Ising sawtooth chain, with J₁, J₂, J₃, J₄, J₅ and h

Each cell of an infinite sawtooth chain has spins a and b, each ±1. A prime marks a spin of the previous cell, and a double prime one of the cell before that. The energy is the sum over cells of w = J₁aa′ + J₂(ab + ab′) + J₃bb′ + J₄aa″ + J₅bb″ − h(a + b). Bound the least energy per cell, E₀, over all sequences, for (J₁, J₂, J₃, J₄, J₅, h) = (3, 1, 3, 3, −2, 5), (−1, −1, 2, 2, −1, 1) and (2, 3, −1, 2, 1, 3).

Write a cell (a, b) as U = ++, X = +−, Y = −+ or D = −−. A sequence is a walk v → v′ on 16 states, the last two cells, and w(x) is the cost of appending x. For any function u, u(v′) − u(v) telescopes, so E₀ ≥ min [w + u(v′) − u(v)] over all steps. Any cycle's mean cost is an upper bound, and the best u reaches the minimum mean cycle.

For (3, 1, 3, 3, −2, 5), no step is cheaper than appending U to YD, so E₀ ≥ −3 − 3 − 3 − 2 − 10 = −21. Let fₖ(v) = min [w + fₖ₋₁(v′)], with f₀ = 0, be the least cost of k steps from v.

v | w(U) | w(X) | w(Y) | w(D) | f₁ | f₂ | f₃ | f₄ | f₅
UU | −1 | 5 | −7 | 3 | −7 | −14 | −23 | −30 | −39
UX | −9 | 9 | −11 | 11 | −11 | −16 | −31 | −34 | −47
UY | −7 | −1 | −1 | 9 | −7 | −16 | −23 | −32 | −39
UD | −15 | 3 | −5 | 17 | −15 | −20 | −31 | −36 | −51
XU | 3 | 1 | −3 | −1 | −3 | −16 | −21 | −32 | −37
XX | −5 | 5 | −7 | 7 | −7 | −12 | −27 | −30 | −43
XY | −3 | −5 | 3 | 5 | −5 | −20 | −23 | −36 | −41
XD | −11 | −1 | −1 | 13 | −11 | −16 | −27 | −32 | −47
YU | −7 | −1 | −1 | 9 | −7 | −14 | −21 | −32 | −37
YX | −15 | 3 | −5 | 17 | −15 | −18 | −31 | −36 | −47
YY | −13 | −7 | 5 | 15 | −13 | −22 | −27 | −38 | −45
YD | −21 | −3 | 1 | 23 | −21 | −26 | −37 | −42 | −57
DU | −3 | −5 | 3 | 5 | −5 | −16 | −21 | −36 | −39
DX | −11 | −1 | −1 | 13 | −11 | −14 | −27 | −32 | −43
DY | −9 | −11 | 9 | 11 | −11 | −26 | −29 | −42 | −47
DD | −17 | −7 | 5 | 19 | −17 | −22 | −33 | −38 | −53

Cutting the walk into free pieces of k steps gives E₀ ≥ min fₖ/k = −21, −13, −37/3, −21/2, −57/5. Karp's algorithm finds the cycle (UXYXUD), which gives E₀ ≤ −26/3, leaving gaps of 45%, 16%, 13%, 6.6%, 9.9%. Gaps are relative to the full range of the energy per cell, from the minimum to the maximum mean cycle, 83/3. Take u = min [fₖ + (26/3)k] over k = 0 to 5. Then no excess Δ = w + u(v′) − u(v) + 26/3 is negative:

v | u | Δ(U) | Δ(X) | Δ(Y) | Δ(D)
UU | 0 | 23/3 | 26/3 | 5/3 | 4
UX | −5 | 14/3 | 65/3 | 0 | 21
UY | 0 | 5/3 | 4/3 | 3 | 4
UD | −23/3 | 0 | 17 | 8/3 | 71/3
XU | 0 | 35/3 | 14/3 | 17/3 | 0
XX | −1 | 14/3 | 41/3 | 0 | 13
XY | −8/3 | 25/3 | 0 | 29/3 | 8/3
XD | −11/3 | 0 | 9 | 8/3 | 47/3
YU | 0 | 5/3 | 8/3 | 23/3 | 10
YX | −19/3 | 0 | 17 | 22/3 | 85/3
YY | −14/3 | 1/3 | 0 | 41/3 | 44/3
YD | −41/3 | 0 | 17 | 44/3 | 107/3
DU | −4/3 | 7 | 0 | 13 | 22/3
DX | −7/3 | 0 | 9 | 22/3 | 61/3
DY | −26/3 | 25/3 | 0 | 65/3 | 44/3
DD | −29/3 | 0 | 9 | 44/3 | 83/3

Δ vanishes along UD → DU → UX → XY → YX → XU → UD, which repeats (UXYXUD), so E₀ = (3J₅ − J₁ − 3J₃ − J₄ − h)/3 = −26/3. No other cycle ties. A cheapest fault, …(UXYXUD) YXUD (UXYXUD)…, pays 8/3 on UD → DY. Now vary h ≥ 0 alone. As E₀ is concave, certificates at the crossings and limits (not shown) prove the whole table.

a ground state | E₀ | range
(UXYD) | −8 | 0 ≤ h ≤ 3
(UXYXUD) | (−21 − h)/3 | 3 ≤ h ≤ 20/3
(UUY) | (−1 − 4h)/3 | 20/3 ≤ h ≤ 14
(U) | 9 − 2h | h ≥ 14

For (−1, −1, 2, 2, −1, 1), no step is cheaper than appending U to YX, so E₀ ≥ −1 − 2 − 2 − 1 − 2 = −8.

v | w(U) | w(X) | w(Y) | w(D) | f₁ | f₂ | f₃ | f₄
UU | −2 | 0 | 2 | 0 | −2 | −6 | −10 | −18
UX | −4 | 6 | −4 | 2 | −4 | −8 | −14 | −20
UY | 0 | 2 | 0 | −2 | −2 | −8 | −14 | −18
UD | −2 | 8 | −6 | 0 | −6 | −10 | −18 | −20
XU | 0 | −2 | 4 | −2 | −2 | −8 | −12 | −20
XX | −2 | 4 | −2 | 0 | −2 | −6 | −12 | −18
XY | 2 | 0 | 2 | −4 | −4 | −10 | −16 | −20
XD | 0 | 6 | −4 | −2 | −4 | −8 | −16 | −18
YU | −6 | −4 | 6 | 4 | −6 | −8 | −12 | −18
YX | −8 | 2 | 0 | 6 | −8 | −10 | −16 | −20
YY | −4 | −2 | 4 | 2 | −4 | −10 | −12 | −18
YD | −6 | 4 | −2 | 4 | −6 | −12 | −16 | −20
DU | −4 | −6 | 8 | 2 | −6 | −10 | −14 | −20
DX | −6 | 0 | 2 | 4 | −6 | −8 | −14 | −18
DY | −2 | −4 | 6 | 0 | −4 | −12 | −14 | −20
DD | −4 | 2 | 0 | 2 | −4 | −10 | −14 | −18

So E₀ ≥ min fₖ/k = −8, −6, −6, −5. Karp's algorithm finds the cycle (UXYD), which gives E₀ ≤ −5, leaving gaps of 30%, 10%, 10%, 0. Gaps are relative to the full range, 10. Take u = min [fₖ + 5k] over k = 0 to 4. Then no excess Δ = w + u(v′) − u(v) + 5 is negative:

v | u | Δ(U) | Δ(X) | Δ(Y) | Δ(D)
UU | 0 | 3 | 5 | 7 | 2
UX | 0 | 1 | 11 | 0 | 6
UY | 0 | 4 | 4 | 5 | 1
UD | −3 | 5 | 15 | 0 | 8
XU | 0 | 5 | 3 | 9 | 0
XX | 0 | 3 | 9 | 2 | 4
XY | −1 | 7 | 3 | 8 | 0
XD | −1 | 5 | 11 | 0 | 4
YU | −1 | 0 | 2 | 12 | 7
YX | −3 | 0 | 10 | 7 | 13
YY | 0 | 0 | 0 | 9 | 5
YD | −2 | 0 | 10 | 3 | 11
DU | −1 | 2 | 0 | 14 | 5
DX | −1 | 0 | 6 | 7 | 9
DY | −2 | 4 | 0 | 13 | 5
DD | 0 | 0 | 6 | 3 | 7

Δ vanishes along YD → DU → UX → XY → YD, which repeats (UXYD), so E₀ = J₅ − J₃ − J₄ = −5. The only other such cycle, (UDYX), shares no state with it, so there is no residual entropy. Now vary J₅ alone.

a ground state | E₀ | range
(UXYD) | J₅ − 4 | J₅ ≤ 1/4
(UUDYUXYD) | −15/4 | 1/4 ≤ J₅ ≤ 3/4
(UUDD) | −3 − J₅ | J₅ ≥ 3/4

For (2, 3, −1, 2, 1, 3), no step is cheaper than appending Y to XU, so E₀ ≥ −2 − 6 − 1 − 2 − 1 = −12.

v | w(U) | w(X) | w(Y) | w(D) | f₁ | f₂ | f₃ | f₄
UU | 4 | 4 | −10 | 2 | −10 | −16 | −20 | −28
UX | 0 | −4 | −2 | 6 | −4 | −12 | −18 | −24
UY | 0 | 0 | −6 | 6 | −6 | −10 | −18 | −26
UD | −4 | −8 | 2 | 10 | −8 | −14 | −26 | −32
XU | 2 | 6 | −12 | 4 | −12 | −18 | −22 | −30
XX | −2 | −2 | −4 | 8 | −4 | −14 | −20 | −24
XY | −2 | 2 | −8 | 8 | −8 | −12 | −20 | −28
XD | −6 | −6 | 0 | 12 | −6 | −14 | −24 | −30
YU | 0 | 0 | −6 | 6 | −6 | −12 | −16 | −24
YX | −4 | −8 | 2 | 10 | −8 | −16 | −22 | −28
YY | −4 | −4 | −2 | 10 | −4 | −12 | −20 | −26
YD | −8 | −12 | 6 | 14 | −12 | −18 | −30 | −36
DU | −2 | 2 | −8 | 8 | −8 | −14 | −18 | −26
DX | −6 | −6 | 0 | 12 | −6 | −18 | −24 | −28
DY | −6 | −2 | −4 | 12 | −6 | −12 | −18 | −24
DD | −10 | −10 | 4 | 16 | −10 | −18 | −28 | −34

So E₀ ≥ min fₖ/k = −12, −9, −10, −9. Karp's algorithm finds the cycle (UYYX), which gives E₀ ≤ −13/2, leaving gaps of 24%, 11%, 16%, 11%. Gaps are relative to the full range, 45/2. Take u = min [fₖ + (13/2)k] over k = 0 to 4. Then no excess Δ = w + u(v′) − u(v) + 13/2 is negative:

v | u | Δ(U) | Δ(X) | Δ(Y) | Δ(D)
UU | −7/2 | 21/2 | 14 | 0 | 11/2
UX | 0 | 1 | 3/2 | 5/2 | 8
UY | 0 | 13/2 | 7/2 | 0 | 2
UD | −13/2 | 15/2 | 0 | 15 | 29/2
XU | −11/2 | 21/2 | 18 | 0 | 19/2
XX | −1 | 0 | 9/2 | 3/2 | 11
XY | −2 | 13/2 | 15/2 | 0 | 6
XD | −9/2 | 7/2 | 0 | 11 | 29/2
YU | 0 | 3 | 13/2 | 1/2 | 6
YX | −3 | 0 | 1/2 | 19/2 | 15
YY | −1/2 | 3 | 0 | 9/2 | 13/2
YD | −21/2 | 15/2 | 0 | 23 | 45/2
DU | −3/2 | 5/2 | 10 | 0 | 19/2
DX | −5 | 0 | 9/2 | 19/2 | 19
DY | 0 | 1/2 | 3/2 | 2 | 8
DD | −17/2 | 7/2 | 0 | 19 | 45/2

Δ vanishes along YX → XU → UY → YY → YX, which repeats (UYYX), so E₀ = (−2J₂ − 2J₄ − h)/2 = −13/2. No other cycle ties. A cheapest fault, …(UYYX) XUYYX (UYYX)…, pays 1/2 on YX → XX. Now vary h ≥ 0 alone.

a ground state | E₀ | range
(UYDX) | −6 | 0 ≤ h ≤ 2
(UYYX) | (−10 − h)/2 | 2 ≤ h ≤ 6
(UUYY) | −2 − h | 6 ≤ h ≤ 8
(UUY) | (2 − 4h)/3 | 8 ≤ h ≤ 14
(U) | 10 − 2h | h ≥ 14